Weighted clusters for the spin-3/2 Heisenberg model on the hyperkagome lattice

Spins 3/2 sit on the infinite hyperkagome lattice (corner-sharing triangles in three dimensions). Its 3D cell has six sites (A1 to A6), and A4(0,1,0) is A4 shifted by (0,1,0) cells. Each cell's twelve bonds are equivalent, with J = 1: A1–A2, A1–A3, A1–A4, A1–A5, A2–A4(0,1,0), A2–A5, A2–A6(1,1,0), A3–A4, A3–A5(0,0,1), A3–A6, A4–A6(1,0,0), A5–A6(0,0,−1).
H = Σ J Sᵢ·Sⱼ counts each bond once, with ħ = 1. Bound the ground-state energy per site, e.

Bounds are rounded outwards (lower ones down, upper ones up), and a tiny safety margin can shift even round values. Gaps and percentages come from the printed numbers.

Let c be the mean of ⟨S·S⟩ over the bonds. Then e = 2c. Adding angular momenta shows 3c ≥ −21/4 on a triangle (A1, A2, A5). Multiplying by 2/3 gives e ≥ −3.5000.

Any state bounds e from above. These repeat a unit along the given cell vectors, perhaps with commuting or disjoint gates on top, so that interval arithmetic can evaluate them on the infinite lattice.
optimized unit | repeated by | e ≤
six unentangled spins | (1,0,0) (0,1,0) (0,0,1) | −2.25 + 10⁻⁶
six spins with 12 commuting gates exp(−iθSᶻSᶻ), one a bond, in local axes | (1,0,0) (0,1,0) (0,0,1) | −2.6363
three 8-site clusters | (1,2,0) (1,1,2) (1,0,0) | −2.5622
three 8-site clusters joined by eight 2-site gates | (1,2,0) (1,1,2) (1,0,0) | −2.6671

For Anderson's cluster bound, spread one cell's total coupling, 12 for c, over the matching terms in a cluster, to make an operator W. Averaged over its symmetry copies, ⟨W⟩ = 6e in the ground state, so e ≥ λ/6 for its lowest eigenvalue λ. The weights can be tuned, and other terms added with weights that cancel over equivalent places, since neither changes that average. These are five of 18 clusters tried with tuned weights, each the best trade-off of bound and simplicity in its size range, except IV, picked as a weaker contrast:
I, A1 with three of its four neighbours: A1, A2, A5, A3
II, A1 with its four neighbours: A1, A2, A3, A4, A5
III, A1 with its four neighbours and one further site: A1, A2, A5, A3, A4, A6(0,0,−1)
IV, a bond with two of its five neighbours and two further sites: A1, A2, A4, A4(0,1,0), A1(0,1,0), A2(0,−1,0)
V, a triangle with four of its six neighbours: A1, A2, A5, A3, A3(0,0,−1), A4, A6(0,0,−1)

The table has certified lower bounds on e, with the number of free weights in brackets. The gap is from a row's best bound to the best trial state's energy, relative to that energy's magnitude, 2.6671.
cluster | sites | bonds | equal weights | tuned weights | added pair terms | added four-site terms | gap | seconds
I | 4 | 4 | −4.0001 | −3.4904 (3) | −3.3571 (6) | none free | 26% | 0.1
II | 5 | 6 | −3.3334 | −3.1364 (1) | −3.0930 (2) | none free | 16% | 0.1
III | 6 | 7 | −3.6253 | −3.1364 (6) | −3.0878 (20) | −3.0865 (35) | 16% | 2
IV | 6 | 5 | −5.9029 | −5.7979 (2) | −5.7977 (8) | −5.7977 (14) | 117% | 0.5
V | 7 | 9 | −3.2485 | −3.0877 (4) | −3.0455 (12) | not run | 14% | 2
On V, tuned weights close 28% of the gap from −3.2485 and added pair terms 7.3%. The 5 sites of II beat the 6 of IV by 2.7047.

Number the sites of V from 1 to 7. Each row's terms share its weight evenly.
for | terms | equal weight | mean in a ground state of that W | tuned weight
c | 1–2, 2–3 | 8/3 | −2.030 | 3.67
c | 1–3 | 4/3 | −0.452 | 2.17
c | 1–4, 3–5 | 8/3 | −1.151 | 2.27
c | 1–6, 3–7 | 8/3 | −1.151 | 2.26
c | 4–6, 5–7 | 8/3 | −2.750 | 1.63
Equal weights let c be −2.750 on 4–6 but −0.452 on the equivalent 1–3. Tuning gives these two terms the weights 0.82 and 2.2, and both means become −1.544 in a mixture of the tuned W's lowest states. For total Sᶻ = 1/2, 3/2, 5/2, 7/2, 9/2, W's lowest levels are −18.5301, −18.5301, −18.4689, −17.6129, −16.5512, and no other sector goes below the least of them. With these rounded weights, interval Cholesky factorization proves W ≥ −18.5301, so e ≥ −3.0884. The table's −3.0877 comes from a separate certificate, with the weights tuned to seven decimals.

That optimum still tells apart operators that the lattice makes equivalent. Added terms equalize the set below, the best of up to four tried, using four of the eight further free weights.
added terms | mean beforehand | weight
(S·S)² on 1–2, 2–3 | 4.275 | −0.18
(S·S)² on 1–3 | 5.038 | 0.13
(S·S)² on 1–4, 3–5 | 4.785 | 0.09
(S·S)² on 1–6, 3–7 | 4.785 | 0.09
(S·S)² on 4–6, 5–7 | 3.341 | −0.13
The five earlier weights are now 3.44, 2.52, 2.42, 2.42, 1.2. With this rounding, W ≥ −18.2827, so e ≥ −3.0472, a gain of 0.0412. The table's −3.0455 comes from a separate certificate, with all twelve free weights tuned to seven decimals.

The best lower bound is the table's entry for V with added pair terms, whose certificate isn't printed. So −3.0455 ≤ e ≤ −2.6671, which is 0.4171 to 0.7955 below the unentangled state's −2.25.